The 6hφ level of AlH¹³⁺ at R = 3 bohr

An electron in ℝ³ has H = −½Δ − 13/r_A − 1/r_B in atomic units, with A and B fixed 3 apart. In ξ = (r_A+r_B)/3 and η = (r_B−r_A)/3, 6hφ has axial angular momentum m = 3, no node in ξ and 2 nodes in η. We enclose the 6hφ eigenvalue E.

Bounds are rounded outwards (lower ones down, upper ones up). Gaps and percentages come from the printed numbers, unless stated otherwise.

At R = 0 the level is the 6h state of charge 14, at −49/18. 4fφ, 5gφ and 6hφ never cross, so at large R they end at −169/32 (n = 4 on A), −169/50 (n = 5 on A) and −169/72 (n = 6 on A), 6hφ with parabolic numbers n₁ = 0, n₂ = 2.

With E = −(2/9)p², 2r_Ar_B(H−E) splits into
X = −∂(ξ²−1)∂ + 9/(ξ²−1) + p²(ξ²−1) − 42ξ on ξ > 1 and Y = −∂(1−η²)∂ + 9/(1−η²) + p²(1−η²) − 36η on |η| < 1.
Let α be X's lowest eigenvalue, and β Y's third. Both grow with p, and they cancel at the p of 6hφ. So any p and λ with α ≥ λ ≥ −β prove E ≥ −(2/9)p², and the reverse inequalities prove the reverse.

For a lower bound take p = 3.48 and λ = −37.5, and put ν = 42/2p = 175/29 and x = 6.96(ξ−1). Expand in Laguerre functions, f = x^(3/2) e^(−x/2) Σ cₖLₖ⁽³⁾(x), whose squared norms go as the binomials C(k+3,3). X is the diagonal 13.92(k+2) − ν(ν−1) − 42, plus D†D with D = x d/dx + x/2 − 146/29, minus 31.32/(x+13.92). D†D is a sum of squares that link neighbouring k. The last term is −9/4 plus more squares, since f²x/(x+13.92) is the minimum of (f−d)² + xd²/13.92 over a second series d with coefficients dₖ. Dropping the squares that reach k ≥ 3 can only lower X + 37.5. It leaves a diagonal tail ≥ 32.4 and this form, exact in the proof and rounded here:
−9.290c₀² + 18.52c₁² + 185.5c₂² + (3.534c₀ + 4c₁)² + 4(2.534c₁ + 5c₂)² + 2.25(c₀ − d₀)² + 9(c₁ − d₁)² + 22.5(c₂ − d₂)² + 0.6466(d₀ − d₁)² + 3.233(d₁ − d₂)².
Gaussian elimination, here and below on the exact form, gives the pivots 2.90 (d₀), 3.70 (c₀), 12.7 (d₁), 11.3 (c₁), 24.6 (d₂), 72.1 (c₂). Each negative one counts an eigenvalue under λ, and with no negative pivot, α ≥ −37.5.

On series Σ (2l+1)uₗPₗ⁽³⁾(η) of associated Legendre functions, Y − 37.5 has the form Σ C(l+3,6)[(2l+1)(l²+l−73.5)uₗ² + 36(l+4)(uₗ−uₗ₊₁)² + 12.1104(l+4)(l+5)(uₗ−uₗ₊₂)²/(2l+3)]. Dropping the squares that reach l ≥ 11 leaves a tail ≥ 58.5 and this symmetric 8×8 band matrix:
l | diagonal | to l+1 | to l+2 | pivot
3 | −103.1 | −252 | −75.35 | −103
4 | −547.6 | −2016 | −554.9 | 68.0
5 | 112.9 | −9072 | −2348 | −49150
6 | 12929 | −30240 | −7460 | 20133
7 | 80370 | −83160 | −19747 | 38441
8 | 324361 | −199584 | −45938 | 92034
9 | 941437 | −432432 | – | 263880
10 | 1.794×10⁶ | – | – | 598665
With 2 negative pivots, β ≥ 37.5 and E ≥ −(2/9)(3.48)² ≥ −2.692.

For an upper bound keep every square, but set the coefficients with k ≥ 3 or l ≥ 11 to zero, which can only raise α and β. At p = 3.45, λ = −37.7 and ν = 140/23, X + 37.7 gives
−9.914c₀² + 15.54c₁² + 176.9c₂² + (3.587c₀ + 4c₁)² + 4(2.587c₁ + 5c₂)² + 10(1.587c₂)² + 2.25(c₀ − d₀)² + 9(c₁ − d₁)² + 22.5(c₂ − d₂)² + 0.6522(d₀ − d₁)² + 3.261(d₁ − d₂)² + 9.783d₂²,
which is about −5.7 at (d₀, c₀, d₁, c₁, d₂, c₂) = (10, 14, −2, −4, 0, 1), so α < −37.7. Y − 37.7 gives Σ C(l+3,6)[(2l+1)(l²+l−73.7)uₗ² + 36(l+4)(uₗ−uₗ₊₁)² + 11.9025(l+4)(l+5)(uₗ−uₗ₊₂)²/(2l+3)]:
l | diagonal | to l+1 | to l+2 | pivot
3 | −105.8 | −252 | −74.06 | −106
4 | −569.7 | −2016 | −545.4 | 30.3
5 | 9.714 | −9072 | −2307 | −111815
6 | 12573 | −30240 | −7332 | 18696
7 | 79360 | −83160 | −19408 | 33275
8 | 321873 | −199584 | −45149 | 49609
9 | 1.033×10⁶ | −432432 | – | −287192
10 | 2.837×10⁶ | – | – | 4.33×10⁶
With 3 negative pivots, β < 37.7 and E < −2.645.

Keeping N Laguerre and L Legendre terms, and tuning p, gives these bounds on E. The spreads are the distances between the two bounds on α, and on β, at the true p.
N | L | α spread | β spread | lower | upper | gap/(−E) | time
0 | 0 | – | – | −11.0 | none | – | 6 ms
2 | 4 | 2 | 23 | −4.57 | −2.32 | 84% | 9 ms
2 | 6 | 2 | 5 | −3.05 | −2.61 | 16% | 7 ms
3 | 8 | 0.04 | 0.1 | −2.6770 | −2.6678 | 0.34% | 9 ms
4 | 10 | 8×10⁻⁵ | 0.0005 | −2.669010 | −2.668972 | 0.0014% | 8 ms
5 | 12 | 7×10⁻⁸ | 9×10⁻⁷ | −2.668975555 | −2.668975492 | 2.4×10⁻⁶% | 9 ms
The first row, with no squares, solves 8p + 21/p − 441/p² = 50.25. With long cuts but one whole group of squares omitted, the bound is −6.15 without 36(1−η) (130% too low), −3.52 without p²(1−η²) (32% too low), −3.15 without D†D (18% too low) and −2.711 without the differences of the dₖ (1.6% too low).

Uncertified, the eigenfunctions of X and Y for 6hφ have ⟨ξ⟩ = 1.928, ⟨ξ²⟩ = 3.895, ⟨η⟩ = 0.115 and ⟨η²⟩ = 0.250. So ⟨1/r_A⟩ = (2/3)(1.928 + 0.115)/(3.895 − 0.250) = 0.374, ⟨1/r_B⟩ = (2/3)(1.928 − 0.115)/(3.895 − 0.250) = 0.332. Their unrounded values give ⟨−½Δ⟩ = 2.52 and, by the virial theorem, dE/dR = 0.049.

Changing the number of ξ nodes from 0, cuts that reach a gap of 0.01% before rounding give:
level | ξ, η nodes | p | N | L | E
6hφ | 0, 2 | 3.5 | 4 | 10 | [−2.6691, −2.6689]
7hφ | 1, 2 | 3.0 | 5 | 9 | [−1.9661, −1.9658]
8hφ | 2, 2 | 2.6 | 6 | 9 | [−1.5082, −1.5080]
9hφ | 3, 2 | 2.3 | 8 | 9 | [−1.1936, −1.1934]
10hφ | 4, 2 | 2.1 | 11 | 9 | [−0.96800, −0.96798]
Written as −196/(2(n−δ)²), their midpoints have the quantum defects δ ≈ −0.060, −0.060, −0.061, −0.062 and −0.062.